Heisenberg chain of six spins with a mode that reaches three spins

With Pauli matrices X, Y, Z, and no cut-off on the quanta, whose energy is the unit,
H = h + a†a + gV(a + a†), g = 0.5,
h = X₁X₂ + Y₁Y₂ + Z₁Z₂ + X₂X₃ + Y₂Y₃ + Z₂Z₃ + X₃X₄ + Y₃Y₄ + Z₃Z₄ + X₄X₅ + Y₄Y₅ + Z₄Z₅ + X₅X₆ + Y₅Y₆ + Z₅Z₆,
V = Z₄ + Z₅ + Z₆.
Enclose the lowest energy E.

Bounds are rounded outwards (lower ones down, upper ones up). Gaps come from the printed numbers.

h has the lowest level −9.9743. With |A|² = A†A, dropping |a + gV|² leaves h − 0.25V² ≥ −10.225, where
V² = 3 + 2(Z₄Z₅ + Z₄Z₆ + Z₅Z₆).
The bound ignores the commutators
C = [h, V] = −2i(X₃Y₄ − Y₃X₄),
D = [V, C] = −4(X₃X₄ + Y₃Y₄),
C†C = 8 − 8Z₃Z₄.

Eigenstates have ⟨[H, Va]⟩ = ⟨(C − V)a − gV²⟩ = 0. Adding cg times this and its adjoint turns the square into |a + g(1 − c)V − gcC|², and leaves h − g²[(1 + c²)V² − c(1 − c)D + c²C†C]. Its lowest level, a lower bound on E for any c, is at least −10.158 at c = 0.05, −10.119 at 0.1, −10.108 at 0.15, −10.123 at 0.2 and −10.167 at 0.25 (near the best of eleven values tried, 20 ms in all). For c = 0.15 the operator is
h − 0.255625V² + 0.031875D − 0.005625C†C = −0.811875 + X₁X₂ + Y₁Y₂ + Z₁Z₂ + X₂X₃ + Y₂Y₃ + Z₂Z₃ + X₄X₅ + Y₄Y₅ + X₅X₆ + Y₅Y₆ + 0.8725(X₃X₄ + Y₃Y₄) + 1.045Z₃Z₄ + 0.48875(Z₄Z₅ + Z₅Z₆) − 0.51125Z₄Z₆.

The adiabatic bound works with the coordinate q = (a + a†)/2 instead. The zero-point energy of an oscillator of frequency κ gives a†a ≥ (1 − κ²)q² − (1 − κ)/2, and what is left can be minimized at each q. The lowest level of h + qV is concave in q, so it lies above its chords, and its slope is at most 3 in size. At q = 0, ±0.25, …, ±1.75 it is at least −9.975, −10, −10.072, −10.183, −10.326, −10.491, −10.674, −10.869. With κ = 0.65 the worst piece is −9.975 − 0.1q + 0.5775q² − 0.175, at q ≈ 0.087, so E ≥ −10.155. A finer and wider grid gives −10.083 at κ = 0.8, and a coherent state at q = 0 gives E ≤ −9.974.

Ritz gives −10.0424 with 1 quantum, −10.04731 with 2 and −10.0476844 with 4. From below, E ≥ x if every 64×64 pivot Fₙ = h + n − x − (n + 1)g²VFₙ₊₁⁻¹V is positive, where a completed square shows Fₙ ≥ n/2 for large n. With that and Ritz at 20 quanta, E is in [−10.0476853, −10.0476852] (0.1 s). Relative to the shift from h's level (≈ 0.0734) the gaps are 242% (square), 82% (commutator) and 48% (adiabatic).

uncertified means | h | V² | D | C†C
lowest level at c = 0 | −9.97 | 1.00 | 6.48 | 14.48
at c = 0.15 | −9.97 | 1.00 | 6.35 | 14.40
Ritz state, with ⟨a†a⟩ ≈ 0.029 | −9.92 | 1.00 | 6.23 | 14.43

As g varies, with the lower bounds on the left:
g | square | commutator (c) | adiabatic (κ) | E | coherent state
0.125 | −9.990 | −9.983 (0.15) | −9.982 (0.985) | [−9.979, −9.978] | −9.974
0.25 | −10.037 | −10.008 (0.15) | −10.001 (0.95) | [−9.992, −9.991] | −9.974
0.375 | −10.116 | −10.049 (0.15) | −10.035 (0.88) | [−10.015, −10.014] | −9.974
0.5 | −10.225 | −10.108 (0.15) | −10.083 (0.8) | [−10.048, −10.047] | −9.974
0.75 | −10.539 | −10.279 (0.15) | −10.247 (0.5) | [−10.153, −10.152] | −9.974
1 | −12.289 | −12.174 (0.05) | −12.588 (0.05) | [−12.104, −12.103] | −12.086